The Neumann gap of a polyomino of 16 squares

· · · · A · ·
· · B C D · ·
· E F G · · ·
· · H · · · ·
I J K L M N O
· · P · · · ·

With ∂ψ/∂n = 0 on the boundary of these 16 unit squares, the continuum −∇² has λ₁ = 0. Bound λ₂. Where does the comparison with a graph lose?

Bounds are rounded outwards (lower ones down, upper ones up). Widths come from the printed bounds.

Let m be the mean of ψ on a square. Over adjacent pairs, Σ(m − m′)² ≤ ∫|∇ψ|², and the variance within the squares is at most ∫|∇ψ|²/π². Adding the variances between and within them gives 1/λ₂ ≤ 1/a + 1/π², where a is the gap of the squares' graph Laplacian.

Dropping CG leaves a tree. Join every pair of squares by its path. By Cauchy–Schwarz, 16/a is at most the largest total length of the paths through one link.

link | smaller side | sizes | each side's summed distances to it | total length
HK | ABCDEFGH | 8, 8 | 19, 14 | 8×8 + 8×19 + 8×14 = 328
FH | ABCDEFG | 7, 9 | 12, 22 | 7×9 + 9×12 + 7×22 = 325
BF | ABCD | 4, 12 | 6, 33 | 4×12 + 12×6 + 4×33 = 252
KL | LMNO | 4, 12 | 6, 31 | 4×12 + 12×6 + 4×31 = 244
BC | ACD | 3, 13 | 3, 45 | 3×13 + 13×3 + 3×45 = 213
LM | MNO | 3, 13 | 3, 43 | 3×13 + 13×3 + 3×43 = 207
CD | AD | 2, 14 | 1, 58 | 2×14 + 14×1 + 2×58 = 158
MN | NO | 2, 14 | 1, 56 | 2×14 + 14×1 + 2×56 = 154
JK | IJ | 2, 14 | 1, 38 | 2×14 + 14×1 + 2×38 = 118
AD | A | 1, 15 | 0, 72 | 15 + 72 = 87
NO | O | 1, 15 | 0, 70 | 15 + 70 = 85
IJ | I | 1, 15 | 0, 52 | 15 + 52 = 67
EF | E | 1, 15 | 0, 42 | 15 + 42 = 57
FG | G | 1, 15 | 0, 42 | 15 + 42 = 57
KP | P | 1, 15 | 0, 40 | 15 + 40 = 55

So a ≥ 2/41 and λ₂ ≥ 0.0485. The full Laplacian has the diagonal (1, 2, 3, 2, 1, 4, 2, 2, 1, 2, 4, 2, 2, 2, 1, 1). With 0.0806 taken off it, the pivots are 0.919, 1.92, 2.40, 0.415, 0.919, 2.08, 0.094, −3.59, 0.919, 0.832, 3.00, 1.59, 1.29, 1.14, 0.045, 0.0023. Only H's is negative, so a > 0.0806 and λ₂ ≥ 0.0799. From above, try a bilinear ψ with these corner values:

  ·   ·   ·   · −16 −16   ·   ·
  ·   · −12 −12 −15 −15   ·   ·
  ·  −8 −10 −11 −13 −15   ·   ·
  ·  −9  −6  −7 −11   ·   ·   ·
  4   4   2   4  12  18  22  23
  4   4   5   7  12  18  22  23
  ·   ·   6   6   ·   ·   ·   ·

Summed from A to P, ∫|∇ψ|² = (6 + 16 + 52 + 16 + 40 + 102 + 112 + 552 + 0 + 24 + 78 + 276 + 216 + 96 + 6 + 10)/6 = 267, ∫ψ² = (8652 + 4564 + 5878 + 7576 + 2464 + 2652 + 4024 + 384 + 576 + 516 + 768 + 2892 + 8208 + 14448 + 18228 + 1300)/36 = 13855/6 and ∫ψ = 3/2. Without its mean, ψ gives λ₂ ≤ 0.116. On triangles of diameter h, Crouzeix–Raviart elements with Liu's correction, and conforming linear ones, give these lower and upper bounds:

h | edges | lower | upper | width/upper | time
1 | 112 | 0.089 | 0.116 | 23% | 8 ms
1/2 | 416 | 0.096 | 0.107 | 10% | 10 ms
1/4 | 1600 | 0.0991 | 0.1034 | 4.2% | 40 ms
1/8 | 6272 | 0.1003 | 0.1021 | 1.8% | 0.2 s (also bounding λ₃ to λ₆)

Test each step on an accurate normalized trial state, of energy 0.1012 (uncertified). Its Σ(m − m′)² is 0.08241, which is 81% of that energy. Its means carry 99.24% of the norm, and their Rayleigh quotient on the graph is 0.0830, against a ≈ 0.0806. The largest jumps in m are 0.14 at FH, 0.14 at HK, 0.12 at LM and 0.097 at KL.